Uncertainty principles compared for a quadratic potential with a 1/r⁴ core on the half-line

(a) A particle on the half-line x > 0, with ψ(0) = 0, has H = −d²/dx² + V with V = x² + 1/(4x⁴) (ħ²/2m = 1). E₀ is its lowest energy. Find which inequalities for the kinetic energy T bound E₀, and how well.
(b) As in (a), with V = x² + 1/(2x⁴).
(c) As in (a), with V = x² + 1/x⁴.

Bounds are rounded outwards (lower ones down, upper ones up). Gaps and percentages come from the rounded numbers as printed.

(a) Writing ψ = xf(x) makes f a radial function in 3 dimensions, with ∇²f = f″ + 2f′/x and weight x².

The radial field x^q has divergence (q + 2)x^(q − 1), so Cauchy–Schwarz gives 4T⟨x^(2q)⟩ ≥ (q + 2)²⟨x^(q − 1)⟩². The power means ⟨x^k⟩^(1/k) grow with k.

Hardy, q = −1. T ≥ (1/4)⟨1/x²⟩, so H ≥ U = x² + 1/(4x²) + 1/(4x⁴), and
  x⁴(U − 37/25) = x⁶ − 37x⁴/25 + x²/4 + 1/4 = x²(x² − 9/10)² + (8/25)(x² − 7/8)² + 1/200 ≥ 0
gives E₀ ≥ 37/25 = 1.48.

Coulomb, q = 0. With s = 1/⟨1/x⟩, T ≥ 1/s², while ⟨x²⟩ ≥ s² and ⟨1/x⁴⟩ ≥ 1/s⁴. So ⟨H⟩ ≥ F = s² + 1/s² + 1/(4s⁴), and
  s⁴(F − 11/5) = s⁶ − 11s⁴/5 + s² + 1/4 = s²(s² − 6/5)² + (1/5)(s² − 11/10)² + 1/125 ≥ 0
gives E₀ ≥ 11/5 = 2.2.

Heisenberg, q = 1. With s = √⟨x²⟩, T ≥ 9/(4s²), while ⟨x²⟩ = s² and ⟨1/x⁴⟩ ≥ 1/s⁴. So ⟨H⟩ ≥ F = s² + 9/(4s²) + 1/(4s⁴), and
  s⁴(F − 993/320) = s⁶ − 993s⁴/320 + 9s²/4 + 1/4 = (s² − 8/5)²(s² + 31/320) + 1/500 ≥ 0
gives E₀ ≥ 993/320 > 3.103.

Upper bound. The mean energy of any trial state is at least E₀. Take f = φ = x^(5/2) e^(−3x), so that f′/φ = 5/(2x) − 3. Averaging over the normalized φ², ⟨xⁿ⁺¹⟩/⟨xⁿ⟩ = (n + 8)/6, so ⟨1/x⁴⟩ = 54/35, ⟨1/x²⟩ = 6/7, ⟨1/x⟩ = 6/7 and ⟨x²⟩ = 2. Then
  kinetic = ⟨9 − 15/x + 25/(4x²)⟩ = 9 − 90/7 + 75/14 = 3/2
  potential = ⟨x² + 1/(4x⁴)⟩ = 2 + 27/70 = 167/70
and E₀ ≤ 3/2 + 167/70 = 136/35 < 3.886.

A more flexible state does better. Take f = (1 − x/4)φ with φ = x^(5/2) e^(−5x/2), so that f′/φ = 5x/8 − 27/8 + 5/(2x). Averaging over the normalized φ², ⟨xⁿ⁺¹⟩/⟨xⁿ⟩ = (n + 8)/5, so ⟨1/x⁴⟩ = 125/168, ⟨1/x³⟩ = 25/42, ⟨1/x²⟩ = 25/42, ⟨1/x⟩ = 5/7, ⟨x⟩ = 8/5, ⟨x²⟩ = 72/25, ⟨x³⟩ = 144/25 and ⟨x⁴⟩ = 1584/125. Then
  norm = ⟨x²/16 − x/2 + 1⟩ = 9/50 − 4/5 + 1 = 19/50
  kinetic = ⟨25x²/64 − 135x/32 + 929/64 − 135/(8x) + 25/(4x²)⟩ = 9/8 − 27/4 + 929/64 − 675/56 + 625/168 = 107/192
  potential = ⟨x⁴/16 − x³/2 + x² + 1/(64x²) − 1/(8x³) + 1/(4x⁴)⟩ = 99/125 − 72/25 + 72/25 + 25/2688 − 25/336 + 125/672 = 306737/336000
and E₀ ≤ (107/192 + 306737/336000)/(19/50) < 3.869.

So 3.103 ≤ E₀ ≤ 3.869, a gap of 29% of the zero-point energy (2.66). Numerically (uncertified) E₀ ≈ 3.8494. On the same scale the lower bounds 1.480, 2.200 and 3.103 miss it by 89%, 62% and 28%, and the upper bounds 3.886 and 3.869 by 1.4% and 0.74%.

(b) Hardy, q = −1. T ≥ (1/4)⟨1/x²⟩, so H ≥ U = x² + 1/(4x²) + 1/(2x⁴), and
  x⁴(U − 26/15) = x⁶ − 26x⁴/15 + x²/4 + 1/2 = (x² − 11/10)²(x² + 22/65) + (5/39)(x² − 21/25)² ≥ 0
gives E₀ ≥ 26/15 > 1.733.

Coulomb, q = 0. With s = 1/⟨1/x⟩, T ≥ 1/s², while ⟨x²⟩ ≥ s² and ⟨1/x⁴⟩ ≥ 1/s⁴. So ⟨H⟩ ≥ F = s² + 1/s² + 1/(2s⁴), and
  s⁴(F − 7/3) = s⁶ − 7s⁴/3 + s² + 1/2 = s²(s² − 4/3)² + (1/3)(s² − 7/6)² + 5/108 ≥ 0
gives E₀ ≥ 7/3 > 2.333.

Heisenberg, q = 1. With s = √⟨x²⟩, T ≥ 9/(4s²), while ⟨x²⟩ = s² and ⟨1/x⁴⟩ ≥ 1/s⁴. So ⟨H⟩ ≥ F = s² + 9/(4s²) + 1/(2s⁴), and
  s⁴(F − 19/6) = s⁶ − 19s⁴/6 + 9s²/4 + 1/2 = (s² − 5/3)²(s² + 1/6) + s²/36 + 1/27 ≥ 0
gives E₀ ≥ 19/6 > 3.166.

Upper bound. Take f = φ = x^(19/6) e^(−10x/3), so that f′/φ = 19/(6x) − 10/3. Averaging over the normalized φ², ⟨xⁿ⁺¹⟩/⟨xⁿ⟩ = (3n + 28)/20, so ⟨1/x⁴⟩ = 200/209, ⟨1/x²⟩ = 8/11, ⟨1/x⟩ = 4/5 and ⟨x²⟩ = 217/100. Then
  kinetic = ⟨100/9 − 190/(9x) + 361/(36x²)⟩ = 100/9 − 152/9 + 722/99 = 50/33
  potential = ⟨x² + 1/(2x⁴)⟩ = 217/100 + 100/209 = 55353/20900
and E₀ ≤ 50/33 + 55353/20900 < 4.164.

So 3.166 ≤ E₀ ≤ 4.164, a gap of 38% of the zero-point energy (2.63). Numerically (uncertified) E₀ ≈ 4.1306. On the same scale the lower bounds 1.733, 2.333 and 3.166 miss it by 91%, 68% and 37%, and the upper by 1.3%.

(c) Hardy, q = −1. T ≥ (1/4)⟨1/x²⟩, so H ≥ U = x² + 1/(4x²) + 1/x⁴, and
  x⁴(U − 52/25) = x⁶ − 52x⁴/25 + x²/4 + 1 = x²(x² − 13/10)² + (13/25)(x² − 18/13)² + 1/325 ≥ 0
gives E₀ ≥ 52/25 = 2.08.

Coulomb, q = 0. With s = 1/⟨1/x⟩, T ≥ 1/s², while ⟨x²⟩ ≥ s² and ⟨1/x⁴⟩ ≥ 1/s⁴. So ⟨H⟩ ≥ F = s² + 1/s² + 1/s⁴, and
  s⁴(F − 13/5) = s⁶ − 13s⁴/5 + s² + 1 = (s² − 3/2)²(s² + 3/8) + (1/40)(s² − 5/2)² ≥ 0
gives E₀ ≥ 13/5 = 2.6.

Heisenberg, q = 1. With s = √⟨x²⟩, T ≥ 9/(4s²), while ⟨x²⟩ = s² and ⟨1/x⁴⟩ ≥ 1/s⁴. So ⟨H⟩ ≥ F = s² + 9/(4s²) + 1/s⁴, and
  s⁴(F − 67/20) = s⁶ − 67s⁴/20 + 9s²/4 + 1 = s²(s² − 9/5)² + (1/4)(s² − 2)² + s²/100 ≥ 0
gives E₀ ≥ 67/20 = 3.35.

Upper bound. Take f = φ = x^(11/3) e^(−10x/3), so that f′/φ = 11/(3x) − 10/3. Averaging over the normalized φ², ⟨xⁿ⁺¹⟩/⟨xⁿ⟩ = (3n + 31)/20, so ⟨1/x⁴⟩ = 800/1463, ⟨1/x²⟩ = 4/7, ⟨1/x⟩ = 5/7 and ⟨x²⟩ = 527/200. Then
  kinetic = ⟨100/9 − 220/(9x) + 121/(9x²)⟩ = 100/9 − 1100/63 + 484/63 = 4/3
  potential = ⟨x² + 1/x⁴⟩ = 527/200 + 800/1463 = 931001/292600
and E₀ ≤ 4/3 + 931001/292600 < 4.516.

So 3.350 ≤ E₀ ≤ 4.516, a gap of 45% of the zero-point energy (2.60). Numerically (uncertified) E₀ ≈ 4.4942. On the same scale the lower bounds 2.080, 2.600 and 3.350 miss it by 93%, 73% and 44%, and the upper by 0.84%.